10 repelling beads joined by 11 springs

Classical beads a to j move in a plane. Each of the springs ab, bc, bg, cd, cj, de, ef, fg, fi, gh, ij has the energy r²/2, and each of the 45 pairs of beads adds 1/r, r being their distance. Springs can cross. Enclose the lowest energy E₀.

Bounds are rounded outwards (lower ones down, upper ones up), the best c down, and energies in other dimensions up. Unless stated otherwise, gaps come from the printed bounds, and shares of the gap are rounded so that they add up.

For any w > 0, 1/r ≥ m(w) − wr²/2 with m = (3/2)w^(1/3), and equality at w = 1/r³. Giving each pair a weight w leaves Σ m(w) plus a quadratic form in the positions, with the matrix Ω = L − L(w), where L is the springs' graph Laplacian and L(w) that of the weights. So Ω ⪰ 0 proves E₀ ≥ Σ m(w).

Equal weights. The degrees are 1, 3, 3, 2, 2, 3, 3, 1, 2, 2, and det(λ − L) = λ(λ − 1)(λ − 3)(λ³ − 7λ² + 13λ − 5)(λ⁴ − 11λ³ + 39λ² − 49λ + 18). Its lowest nonzero root, 0.5188, must cover the eigenvalue 10w of L(w), so w = 0.05188 and E₀ ≥ 25.17.

Paths. There are 11, 16, 14, 4 pairs at graph distances D = 1, 2, 3, 4. Try w = c/D³. By Cauchy–Schwarz a pair's r² is at most D times the sum of r² along a shortest path, so it loads each spring there by c/D², shared equally among such paths. The loads, divided by c, are
bc bg fg: 1 + 4/4 + (16/3)/9 + 2/16 = 2.7176
cd cj ef fi: 1 + 3/4 + (10/3)/9 + 1/16 = 2.1829
ab gh: 1 + 2/4 + 4/9 + 2/16 = 2.0694
de ij: 1 + 2/4 + (7/3)/9 + 1/16 = 1.8218
Loads up to 1 keep Ω ⪰ 0, so c ≈ 0.3680. The unrounded c gives m ≈ 1.0749, 0.5374, 0.3583, 0.2687 and E₀ ≥ 26.51. Testing Ω directly allows c = 0.4987, for 29.34.

Free weights. E is convex in the Gram matrix of the beads, so its minimum in 9 dimensions is easy to find, and its unrounded distances give the best w, here rounded down.
pairs | D | r | w | m | r in 2D
ab gh | 1 | 1.283 | 0.473 | 1.1687 | 1.28
bc fg | 1 | 1.517 | 0.286 | 0.9883 | 1.50
bg | 1 | 1.516 | 0.287 | 0.9894 | 1.40
cd cj ef fi | 1 | 1.362 | 0.395 | 1.1006 | 1.22–1.81
de ij | 1 | 1.240 | 0.525 | 1.2101 | 1.08
ac fh | 2 | 2.515 | 0.0628 | 0.5962 | 2.58
ag bh | 2 | 2.548 | 0.0604 | 0.5885 | 2.44
bd bj eg gi | 2 | 2.470 | 0.0663 | 0.6071 | 2.58–2.97
bf cg | 2 | 2.346 | 0.0774 | 0.6393 | 2.12
ce ci df fj | 2 | 2.115 | 0.105 | 0.7077 | 1.21–2.58
dj ei | 2 | 2.110 | 0.106 | 0.7099 | 2.19
ad aj eh hi | 3 | 3.507 | 0.0231 | 0.4272 | 3.38–4.22
af ch | 3 | 3.617 | 0.0211 | 0.4145 | 3.40
ah | 3 | 3.199 | 0.0305 | 0.4687 | 3.07
be bi dg gj | 3 | 2.825 | 0.0443 | 0.5308 | 2.69–3.34
cf | 3 | 2.113 | 0.105 | 0.7077 | 1.60
di ej | 3 | 2.447 | 0.0682 | 0.6128 | 1.13–3.22
ae ai dh hj | 4 | 4.033 | 0.0152 | 0.3716 | 3.79–4.62
Ω has the diagonal 0.276, 1.595, 1.448, 0.652, 0.652, 1.448, 1.595, 0.276, 0.652, 0.652, and exact elimination finds only the positive pivots 0.276, 0.587, 0.833, 0.331, 0.157, 0.104, 0.101, 0.001, 0.01. So E₀ ≥ 31.00. Weights of 14 digits (<0.01 s) give 31.02, and with the best of 150 descents in 2D,
31.02 ≤ E₀ ≤ 32.45.

Relative to the upper bound, the gap is 22% with equal weights, 18% with paths, 9.6% with the best c and 4.4% with free weights. The relaxed optimum spans 3 dimensions (numerically), with Σx² = 16.3, 10.0, 4.45 along its principal axes. The trial has Σx² = 19.8, 12.8. Of the gap, from unrounded values, 9.1% is the quadratic form Ω, and the tangents lose 90.9%, led by the rows of ce (31.4%), di (26.0%) and cd (15.8%). The best energies found in 1D (40.98) and in 3D (31.03) obey the same bound.